The best shape of cluster for the Hubbard model on a two-dimensional net with four-rings, hexagons and three sites per cell at n = 1

Spin-½ electrons move on an infinite two-dimensional lattice with sites A, B and C in each cell. Each cell's bonds, with the far end's cell offset in brackets, are of two types:
  α: A–C, B–C, A–C(0,1), C–B(0,1)
  β: A–B(1,1)
Coordination numbers are 3 for A and B, and 4 for C.

  H = −Σ_bonds t T_ij + Σ_sites (U/2) q_i²,

with T_ij = Σ_σ (c†_iσ c_jσ + h.c.) and q_i = n_i − 1. Here t = 1 and U = 4. There is n = 1 electron per site, and e is the ground-state energy per site.

Which of these clusters of four sites gives the highest lower bound on e? Sites are named by position, so B10 is site B of cell (1,0).
  (a) A00 C00 C10 B11
  (b) A00 C00 B01 B11
  (c) A00 C00 C01 B11

Bounds are rounded outwards (lower ones down, upper ones up), and a tiny safety margin can shift even round values. Gaps come from the printed numbers.

Averaging a ground state over the lattice's symmetries keeps its energy and gives equivalent terms equal means. The equivalent sites are A ~ B. So if a cluster operator h has the same total coefficient, for each type of term, as one cell of H, then 3e = ⟨h⟩, which is at least the lowest level λ of h over all sectors of particle number and Sᶻ. Particle–hole symmetry makes a chemical potential unnecessary. A cluster's means refer to the lowest state of h, or to a mixture if there are several. A cell has four α bonds and one β bond, so with the sites numbered as listed, equal weights are:
cluster | bonds | shape | weight of a bond (α, β) | of a site (A, C)
(a) | α 12 34, β 14 | path | 2, 1 | 1, 1/2
(b) | α 12 23, β 14 | path | 2, 1 | 2/3, 1
(c) | α 12 13, β 14 | star | 2, 1 | 1, 1/2

Upper bounds come from trial states. Uncorrelated sites, filled at random so as to minimize just the on-site terms, have energy 0. A Hartree–Fock state in a doubled cell (local spins up to 0.36, hardly any net spin) gives e ≤ −0.7056. Separate strips holding 9/10 of the bonds, in matrix-product states of bond dimension 120, give e ≤ −0.7010. A gap is the distance from a lower bound to −0.7056, relative to the energy 0.7056 gained over the uncorrelated sites.

N lists the particle numbers in one optimal mixture, with uncertified probabilities.
cluster | equal weights | optimized weights | gap | N | seconds
(a) | −1.9173 | −1.9173 | 172% | 4 | <0.1
(b) | −1.6003 | −1.5237 | 116% | 4 | <0.1
(c) | −1.4514 | −1.2583 | 78% | 3 (0.13), 4 (0.74), 5 (0.13) | <0.1

Cluster (c) is best either way. Reweighting helps (c) most, by 0.1931.

The weights of (b) round to
  h = −2.51 T_12 − 1.49 T_23 − T_14 + 3.14 q_1² + 0.92 q_3² − 0.06 q_4² + 2 q_2².
With 0, 1, 2, … electrons the lowest levels are about 6.00, 0.55, −3.24, −4.18, −4.571, −4.18, −3.24, 0.55, 6.00. The proved minimum gives e ≥ −4.5711/3 = −1.5237.

For (c), h is the sum over rows of the coefficient times the average of the operators.
operators | equal share | mean at equal shares (uncertified) | optimized coefficient, rounded
q_i² on A and B, total 4:
  q_1² | 1/2 | 0.39 | 4.06
  q_4² | 1/2 | 0.05 | −0.06
The terms that leave no choice add −4(T_12 + T_13)/2 − T_14 + 2(q_2² + q_3²)/2.
The levels are about 6.00, 0.13, −3.16, −3.776, −3.774, −3.776, −3.16, 0.13, 6.00. The proved minimum gives e ≥ −3.7757/3 ≥ −1.2586. A separate certificate, not shown, has less rounded coefficients, and its own minimum over all particle numbers gives −1.2583. Equal weights let ⟨q_1²⟩ exceed ⟨q_4²⟩ by 0.34, and the optimum brings both to about 0.32.

The gap 0.5527 of (c) splits among the terms of H by the difference of their uncertified means:
term | coefficient per site | mean in the bound | in the best trial state | part of the gap
T_ij on α bonds | −4/3 | 1.21335 | 0.70054 | 0.684
T_ij on β bonds | −1/3 | 0.65842 | 0.84291 | −0.061
q_i² on A and B | 4/3 | 0.31746 | 0.24235 | −0.100
q_i² on C | 2/3 | 0.23367 | 0.27939 | 0.030

Two shapes can share H, each adding its own λ. Pairing (c) with (b) gives −1.2577, and pairing it with (a) gains nothing at this precision.

Result: −1.2577 ≤ e ≤ −0.7056, a gap of 78%. The lower bound comes from pairing (c) with (b), by a separate certificate that is not shown.

With U set to zero, the optimized bounds become (a) −2.7488, (b) −2.3571 and (c) −2.0001, so the lead is unchanged.